Ground-state bootstrap of a triangle of double wells

On the whole of ℝ³, with ħ = 1, H = ½(p_x² + p_y² + p_z²) + V and
  V = −(x² + y² + z²) + 0.5(x⁴ + y⁴ + z⁴) + (xy + xz + yz).
Bound the ground energy E₀ on both sides.

Bounds, including derived ones, are rounded outwards (lower ones down, upper ones up). Widths and growth factors come from the printed numbers, and keep two significant digits.

Expanded, V = 0.5x⁴ + 0.5y⁴ + 0.5z⁴ − x² + xy + xz − y² + yz − z². The ground state is invariant under (x, y, z) → (−x, −y, −z), (y, z) → (z, y) and (x, y) → (y, x). The partial derivatives of V are
  V_x = 2x³ − 2x + y + z
  V_y = 2y³ + x − 2y + z
  V_z = 2z³ + x + y − 2z
Stationarity, ⟨[H, O]⟩ = 0, gives
  O = xp_x: ⟨p_x²⟩ = 2⟨x⁴⟩ − 2⟨x²⟩ + ⟨xy⟩ + ⟨xz⟩
So E₀ = ⟨ε⟩, with ε = 1.5x⁴ + 1.5y⁴ + 1.5z⁴ − 2x² + 2xy + 2xz − 2y² + 2yz − 2z².

Every state has ⟨O†O⟩ ≥ 0, and the ground state also has ⟨O†[H, O]⟩ ≥ 0, as O cannot lower its energy. For O = ∂_x + W, with a polynomial W, these are ⟨P⟩ ≥ 0 and ⟨N⟩ ≥ 0, where
  P = xV_x + W² − W_x, N = ½V_xx − 2WV_x + 0.5|∇W|², and likewise in the other variables.

From below:
  O = ∂_x + 0.6x + 0.4y + 0.4z: P₁ = 2x⁴ − 1.64x² + 1.48xy + 1.48xz + 0.16y² + 0.32yz + 0.16z² − 0.6
  O = ∂_y + 0.4x + 0.6y + 0.4z: P₂ = 2y⁴ + 0.16x² + 1.48xy + 0.32xz − 1.64y² + 1.48yz + 0.16z² − 0.6
  O = ∂_z + 0.4x + 0.4y + 0.6z: P₃ = 2z⁴ + 0.16x² + 0.32xy + 1.48xz + 0.16y² + 1.48yz − 1.64z² − 0.6
  ε − 0.5P₁ − 0.5P₂ − 0.5P₃ = 0.5x⁴ + 0.5y⁴ + 0.5z⁴ − 1.34x² + 0.36xy + 0.36xz − 1.34y² + 0.36yz − 1.34z² + 0.9
This equals −2.4 + vᵀGv, where the positive pivots of G's Gaussian elimination show that it is a sum of squares:
  v = (z², yz, y², xz, xy, x², 1), G = [0.5, 0, −0.033, 0, −0.0562, −0.033, −0.67; 0, 0.066, 0, 0.0562, 0.0562, −0.0562, 0.18; −0.033, 0, 0.5, −0.0562, 0, −0.033, −0.67; 0, 0.0562, −0.0562, 0.066, 0.0562, 0, 0.18; −0.0562, 0.0562, 0, 0.0562, 0.066, 0, 0.18; −0.033, −0.0562, −0.033, 0, 0, 0.5, −0.67; −0.67, 0.18, −0.67, 0.18, 0.18, −0.67, 3.3], pivots ≈ 0.50, 0.066, 0.50, 0.012, 0.0065, 0.25, 0.045
Hence E₀ ≥ −2.4.

From above:
  O = ∂_x + 1.6x + 0.2y + 0.2z: N₄ = −6.4x⁴ − 0.8x³y − 0.8x³z + 9.4x² − 2.4xy − 2.4xz − 0.4y² − 0.8yz − 0.4z² + 0.32
  O = ∂_y + 0.2x + 1.6y + 0.2z: N₅ = −0.8xy³ − 6.4y⁴ − 0.8y³z − 0.4x² − 2.4xy − 0.8xz + 9.4y² − 2.4yz − 0.4z² + 0.32
  O = ∂_z + 0.2x + 0.2y + 1.6z: N₆ = −0.8xz³ − 0.8yz³ − 6.4z⁴ − 0.4x² − 0.8xy − 2.4xz − 0.4y² − 2.4yz + 9.4z² + 0.32
  −ε − 0.3N₄ − 0.3N₅ − 0.3N₆ = 0.42x⁴ + 0.24x³y + 0.24x³z + 0.24xy³ + 0.24xz³ + 0.42y⁴ + 0.24y³z + 0.24yz³ + 0.42z⁴ − 0.58x² − 0.32xy − 0.32xz − 0.58y² − 0.32yz − 0.58z² − 0.288
This equals −1.13 + vᵀGv:
  v = (z², yz, y², xz, xy, x², 1), G = [0.42, 0.12, −0.047, 0.12, −0.0369, −0.047, −0.29; 0.12, 0.094, 0.12, 0.0369, 0.0369, −0.0369, −0.16; −0.047, 0.12, 0.42, −0.0369, 0.12, −0.047, −0.29; 0.12, 0.0369, −0.0369, 0.094, 0.0369, 0.12, −0.16; −0.0369, 0.0369, 0.12, 0.0369, 0.094, 0.12, −0.16; −0.047, −0.0369, −0.047, 0.12, 0.12, 0.42, −0.29; −0.29, −0.16, −0.29, −0.16, −0.16, −0.29, 0.842], pivots ≈ 0.42, 0.060, 0.12, 0.052, 0.0084, 0.044, 0.037
Hence E₀ ≤ 1.13.

Give weight 1 to x, y and z and weight 2 to each momentum. Both conditions, for all O up to a total weight, and stationarity, for products of two such O, form a semidefinite program in the moments. Its least and greatest ⟨H⟩ bound E₀, and its duals are checked exactly. The width between the bounds is relative to the zero-point energy, E₀ − min V ≈ 2.63.

constraints | free moments | lower | upper | width | seconds
⟨V⟩ with position moments only | 6 | −2.8855 | none | — | 0.02
weight 2, without ⟨O†[H, O]⟩ ≥ 0 | 6 | −2.33 | none | — | 0.02
weight 2 (13 operators) | 6 | −2.33 | 0.95 | 1.2 | 0.04
weight 3 (32 operators) | 15 | −0.39 | 0.29 | 0.26 | 0.1
weight 4 (71 operators) | 29 | −0.2625 | −0.04 | 0.085 | 0.5
weight 5 (140 operators) | 54 | −0.258226 | −0.238 | 0.0077 | 3
weight 6 (259 operators) | 92 | −0.2581298 | −0.25791 | 8.4×10⁻⁵ | 46

Trial states give E₀ ≤ 0.09 (Hartree product) and E₀ ≤ −0.2581274 (34 oscillator states a variable). The bootstrap's upper bound passes the first at weight 4.

With constraints left out at weight 5, each bound's distance from the opposite end of the best interval, [−0.2581298, −0.2581274], grows by the factor in brackets:

restriction | lower | upper
momenta appear in no product | −0.45 (×1900) | 0.45 (×35)
no product of two momenta | −0.2620 (×39) | −0.05 (×10)
no O above weight 2 mixes variables | −0.289 (×310) | −0.06 (×9.8)
⟨O†[H, O]⟩ ≥ 0 only to weight 4, stationarity kept | −0.2625 (×44) | −0.04 (×11)
⟨O†O⟩ only to weight 4 | −0.25893 (×8.1) | −0.15 (×5.4)

The same constraints bound other means. The further columns are uncertified.

mean of | certified at weight 5 | a loose optimum at weight 2, without ⟨O†[H, O]⟩ ≥ 0 | Hartree product state
x² | [0.8410, 0.8478] | 1.469 | 0.73
xy | [−0.2867, −0.2829] | −0.55 | −0.44
x⁴ | [1.441, 1.460] | 2.181 | 1.14
p_x² | [0.635, 0.651] | 0.31 | 0.63

The loose optimum has ⟨x⁴⟩/⟨x²⟩² = 1.01, while the true ratio is in [2.004, 2.065]. The covariance of x and y is in [−0.2867, −0.2829], so they are anticorrelated. O = y − z − 0.01x²y + 0.01x²z + 0.04xy² − 0.04xz² − 0.08y³ + 0.05y²z − 0.05yz² + 0.08z³ has zero mean, ⟨O[H, O]⟩ ≤ 0.5604 and ⟨O²⟩ ≥ 1.433, so E₁ − E₀ ≤ 0.392 (diagonalization gives 0.377).